Replacing the long-range repulsion in an acyclic C₉H₁₁ radical by a short-range lower bound

The molecule is C₉H₁₁, with the SMILES [CH2]C(C=C)=CC(=C)C=C. Its nine carbons, numbered in that order, have one π orbital each, and the eight bonds are 1–2–3–4, 5–6–7, 8–9, 2–5 and 6–8. The Hamiltonian is H = −t Σ hᵢⱼ + U Σ nᵢ↑nᵢ↓ + Σ Vᵢⱼ(nᵢ − 1)(nⱼ − 1), where hᵢⱼ = Σσ (c†ᵢσ cⱼσ + h.c.) hops along a bond. Here t = 2.4 eV and U = 8 eV. The geometry is idealized as flat, with bonds of 1.4 Å and 120° angles; 5–2–3–4, 3–2–5–6, 2–5–6–8 and 5–6–8–9 are trans. The last sum has each pair of atoms once. At r Å apart, Vᵢⱼ is the screened form U/(2√(1 + 0.6117r²)) rounded to 0.01 eV, which at the shortest distances gives 2.70 eV at 1.40 Å, 1.87 eV at 2.42 Å and 1.66 eV at 2.80 Å.

E₀ is the lowest energy of this finite Pariser–Parr–Pople model with nine π electrons. How much of the repulsion can a short-range model keep, while staying below it as an operator?

Bounds are rounded outwards (lower ones down, upper ones up), and the uniform repulsion W is rounded down. Errors come from the printed numbers.

Up to one-body terms the repulsion is ½Σᵢⱼ Vᵢⱼnᵢnⱼ, with Vᵢᵢ = U. Its rows for inequivalent atoms are:
atom 1: 8.00, 2.70, 1.87, 1.66, 1.87, 1.66, 1.87, 1.16, 0.98
atom 2: 2.70, 8.00, 2.70, 1.87, 2.70, 1.87, 1.66, 1.31, 1.02
atom 3: 1.87, 2.70, 8.00, 2.70, 1.87, 1.31, 1.16, 1.02, 0.82
atom 4: 1.66, 1.87, 2.70, 8.00, 1.31, 1.02, 0.98, 0.82, 0.69
atom 5: 1.87, 2.70, 1.87, 1.31, 8.00, 2.70, 1.87, 1.87, 1.31

Put xᵢ = nᵢ − 1, so that Σxᵢ = 0; all eigenvalues below are on such neutral vectors. If V − W is positive semidefinite on them, dropping ½x·(V − W)x can only lower the energy. This is Onsager's argument, and it leaves the repulsion W and a one-body potential. The simpler model's ground state, tried in the full H, also gives an upper bound. A uniform on-site W can be as large as V's least eigenvalue, 4.693 eV, whose charge pattern is (0.19, −0.53, 0.26, −0.14, 0.44, −0.53, 0.19, 0.26, −0.14). With W = 4.69 eV, the dropped term's mean in H's numerical ground state is spread over V's eigenvectors as follows.

eigenvalue v | ⟨x²⟩ along it | ½(v − 4.69)⟨x²⟩
4.693 | 0.5426 | 0.001
4.783 | 0.5146 | 0.024
5.195 | 0.4581 | 0.116
5.413 | 0.4379 | 0.158
6.192 | 0.1582 | 0.119
6.409 | 0.2925 | 0.251
7.408 | 0.1029 | 0.140
10.162 | 0.0418 | 0.114

A small semidefinite program then chooses, for each of three ranges, a W that is positive semidefinite on neutral vectors and makes that mean nearly least, and V − W ⪰ 0 is checked exactly after rounding. The table has one entry of each symmetry class where some W isn't 0.

atom or pair | V | W on-site | W up to one bond | W up to two bonds
1 | 8.00 | 5.30 | 5.68 | 5.53
2 | 8.00 | 4.19 | 5.40 | 6.24
3 | 8.00 | 4.78 | 5.67 | 5.82
4 | 8.00 | 5.34 | 6.24 | 6.49
5 | 8.00 | 5.33 | 5.15 | 6.14
1–2 | 2.70 | 0 | 0.50 | 0.73
2–3 | 2.70 | 0 | 0.43 | 0.95
2–5 | 2.70 | 0 | 0.34 | 0.95
3–4 | 2.70 | 0 | 0.77 | 0.92
1–3 | 1.87 | 0 | 0 | −0.10
1–5 | 1.87 | 0 | 0 | −0.05
2–4 | 1.87 | 0 | 0 | 0.49
2–6 | 1.87 | 0 | 0 | 0.29
3–5 | 1.87 | 0 | 0 | 0.25

Each interacting model's energy is certified by Barta's inequality in Lieb's cone of spin-reflection-positive states, in about 0.04 s. The best determinant found gives −13.720 eV, which is 1.689 eV above the last row's upper bound. Errors are measured from that bound, as shares of this correlation energy.

W | largest eigenvalue of V − W | dropped term's mean in H's state | Σ⟨nᵢ↑nᵢ↓⟩ in the simpler model | E₀ ≥ | E₀ ≤ | lower bound's error
none (Hartree) | 10.16 | 6.900 | 2.17 | −24.698 | −12.849 | 550%
uniform on-site | 5.47 | 0.923 | 1.39 | −16.400 | −15.336 | 59%
on-site | 5.27 | 0.681 | 1.35 | −16.134 | −15.363 | 43%
up to one bond | 3.44 | 0.334 | 1.31 | −15.756 | −15.397 | 21%
up to two bonds | 2.71 | 0.173 | 1.30 | −15.587 | −15.405 | 11%
all of V | 0.00 | 0.000 | 1.27 | −15.410 | −15.409 | –

Cutting V off in the fluctuations x, while keeping the one-body potential, isn't safe. Taking U alone or U and the bonds' Vᵢⱼ as W leaves least eigenvalues of −3.31 and −3.91 eV in V − W, and gives energies of about −12.548 and −15.260 eV, both above E₀.